A semiclassical series with a proved remainder for a deep well in hyperbolic space

(a) A particle in two-dimensional hyperbolic space of curvature −1 has H = −∇² + V with V = g²F² and F = (cosh²r + 2) tanh r (ħ²/2m = 1), where r is the distance from a fixed point. E₀ is its lowest energy. Enclose E₀ for every g > 0.
(b) As in (a), with F = (cosh²r + 3) tanh r.
(c) As in (a), with F = (cosh²r + 4) tanh r.

Bounds are rounded outwards (lower ones down, upper ones up). Percentage gaps come from the rounded numbers as printed.

(a) The ground state has no node, so work among radial states. Here ∇²ψ = ψ″ + ψ′ coth r, with weight sinh r. Put y = sech²r ∈ (0, 1], so that y′ = −2y tanh r, tanh²r = 1 − y.

If exp(−∫W) decays, E₀ lies between the extremes of the local energy U = V + div W − W², where div W = W′ + W coth r. With W = gF + W₁, U = g(div F − 2FW₁) + A, where A = div W₁ − W₁². F grows while the corrections stay bounded, so the decay is assured.

Here div F = 3/y + 1 + 2y, which is 6 where F = 0. W₁ = −((2y − 3)/(2(1 + 2y))) tanh r makes the bracket equal to that everywhere, and A = −(3 − 67y + 48y² + 4y³)/(4(1 + 2y)²). Now
  (1 + 2y)²(A + 3/4) = 79y/4 − 9y² − y³ = y(1 − y)(10 + y) + 39y/4 ≥ 0
  (1 + 2y)²(5/4 − A) = 2 − 47y/4 + 17y² + y³ = (y − 1/3)²(839/48 + y) + (3/16)(y − 5/9)² ≥ 0
so 6g − 3/4 ≤ E₀ ≤ 6g + 5/4.

Next add W₂/g, with W₂ = (A − 1/3)/(2F) = (y(−13 + 172y + 12y²)/(24(1 + 2y)³)) tanh r. Then U = 6g + 1/3 + B/g − W₂²/g², where B = div W₂ − 2W₁W₂ = −y(−26 + 633y − 1380y² + 260y³)/(12(1 + 2y)⁴). Now
  (1 + 2y)⁴(12B + 11/4) = 11/4 + 48y − 567y² + 1468y³ − 216y⁴ = (y − 1/4)²[y(1360 − 216y) + 4] + (245/2)(y − 1/7)² ≥ 0
  (1 + 2y)⁴(51/8 − 12B) = 51/8 + 25y + 786y² − 1176y³ + 362y⁴ = (1 − y)[y²(814 − 362y) + 28y + 3] + 27/8 ≥ 0
  (1 + 2y)⁶(1/40 − W₂²) = 1/40 + 3y/10 + 695y²/576 + 2315y³/192 − 631y⁴/12 + 17443y⁵/360 + 511y⁶/60 + y⁷/4 = y²(y − 1/2)²(343/144 + 41153y/720 + 263y²/30 + y³/4) + 11y²/18 + 3y³/20 + 3y/10 + 1/40 ≥ 0
so 6g + 1/3 − 11/(48g) − 1/(40g²) ≤ E₀ ≤ 6g + 1/3 + 17/(32g).

The earlier formula gives the better upper bound at g = 1/2. At three couplings, the best bounds on E₀ and their gap as a share of the energy itself are
g | lower | upper | numerical (uncertified) | gap
1/2 | 2.77 | 4.25 | 3.82 | 39%
2 | 12.21 | 12.60 | 12.55 | 3.1%
8 | 48.304 | 48.400 | 48.396 | 0.20%

(b) Here div F = 3/y + 2 + 3y, which is 8 where F = 0. W₁ = −(3(y − 1)/(2(1 + 3y))) tanh r makes the bracket equal to that everywhere, and A = −3(y − 1)(−1 + 30y + 3y²)/(4(1 + 3y)²). Now
  (1 + 3y)²(A + 3/4) = 111y/4 − 27y²/2 − 9y³/4 = y(1 − y)(63/4 + 9y/4) + 12y ≥ 0
  (1 + 3y)²(5/4 − A) = 2 − 63y/4 + 63y²/2 + 9y³/4 = (3969/128)(y − 16/63)² + 63y²/128 + 9y³/4 ≥ 0
so 8g − 3/4 ≤ E₀ ≤ 8g + 5/4.

Next add W₂/g, with W₂ = A/(2F) = (3y(−1 + 30y + 3y²)/(8(1 + 3y)³)) tanh r. Then U = 8g + B/g − W₂²/g², where B = div W₂ − 2W₁W₂ = −3y(−1 + 51y − 147y² + 33y³)/(2(1 + 3y)⁴). Now
  (1 + 3y)⁴((2/3)B + 100/729) = 100/729 + 643y/243 − 1177y²/27 + 4369y³/27 − 197y⁴/9 = (y − 1/6)²[y(4172/27 − 197y/9) + 400/81] + 43y²/12 ≥ 0
  (1 + 3y)⁴(1/4 − (2/3)B) = 1/4 + 2y + 129y²/2 − 120y³ + 213y⁴/4 = (1 − y)[y²(267/4 − 213y/4) + 9y/4 + 1/4] ≥ 0
  (1 + 3y)⁶(1/40 − W₂²) = 1/40 + 9y/20 + 207y²/64 + 1413y³/64 − 3321y⁴/32 + 21897y⁵/160 + 13527y⁶/320 + 81y⁷/64 = y²(y − 1/3)²(111/64 + 52947y/320 + 13797y²/320 + 81y³/64) + 73y²/24 + 97y³/20 + 9y/20 + 1/40 ≥ 0
so 8g − 50/(243g) − 1/(40g²) ≤ E₀ ≤ 8g + 3/(8g).

At three couplings, the last bounds on E₀ and their gap as a share of the energy itself are
g | lower | upper | numerical (uncertified) | gap
1/2 | 3.48 | 4.75 | 4.50 | 28%
2 | 15.890 | 16.188 | 16.176 | 1.8%
8 | 63.973 | 64.047 | 64.046 | 0.12%

(c) Here div F = 3/y + 3 + 4y, which is 10 where F = 0. W₁ = −((4y − 3)/(2(1 + 4y))) tanh r makes the bracket equal to that everywhere, and A = −(3 − 119y + 120y² + 16y³)/(4(1 + 4y)²). Now
  (1 + 4y)²(A + 3/4) = 143y/4 − 18y² − 4y³ = y(1 − y)(22 + 4y) + 55y/4 ≥ 0
  (1 + 4y)²(5/4 − A) = 2 − 79y/4 + 50y² + 4y³ = 4y(y − 1/4)² + 50(y − 1/5)² + 2y² ≥ 0
so 10g − 3/4 ≤ E₀ ≤ 10g + 5/4.

Next add W₂/g, with W₂ = (A + 1/5)/(2F) = (y(−11 + 616y + 80y²)/(40(1 + 4y)³)) tanh r. Then U = 10g − 1/5 + B/g − W₂²/g², where B = div W₂ − 2W₁W₂ = −y(−22 + 2013y − 7160y² + 1744y³)/(20(1 + 4y)⁴). Now
  (1 + 4y)⁴(20B + 3) = 3 + 70y − 1725y² + 7928y³ − 976y⁴ = (y − 1/8)²[y(7684 − 976y) + 669/4] + 44(y − 3/32)² ≥ 0
  (1 + 4y)⁴(45/8 − 20B) = 45/8 + 68y + 2553y² − 5720y³ + 3184y⁴ = 3184y²(y − 715/796)² + y(68 − 3178y/199) + 45/8 ≥ 0
  (1 + 4y)⁶(1/50 − W₂²) = 1/50 + 12y/25 + 7559y²/1600 + 54633y³/1600 − 16773y⁴/100 + 14867y⁵/50 + 3488y⁶/25 + 4y⁷ = y³(y − 1/4)²(7357/20 + 3538y/25 + 4y²) + 2231y³/200 + 147y⁴/20 + 7559y²/1600 + 12y/25 + 1/50 ≥ 0
so 10g − 1/5 − 3/(20g) − 1/(50g²) ≤ E₀ ≤ 10g − 1/5 + 9/(32g).

At three couplings, the last bounds on E₀ and their gap as a share of the energy itself are
g | lower | upper | numerical (uncertified) | gap
1/2 | 4.42 | 5.37 | 5.25 | 18%
2 | 19.720 | 19.941 | 19.936 | 1.1%
8 | 79.780 | 79.836 | 79.834 | 0.070%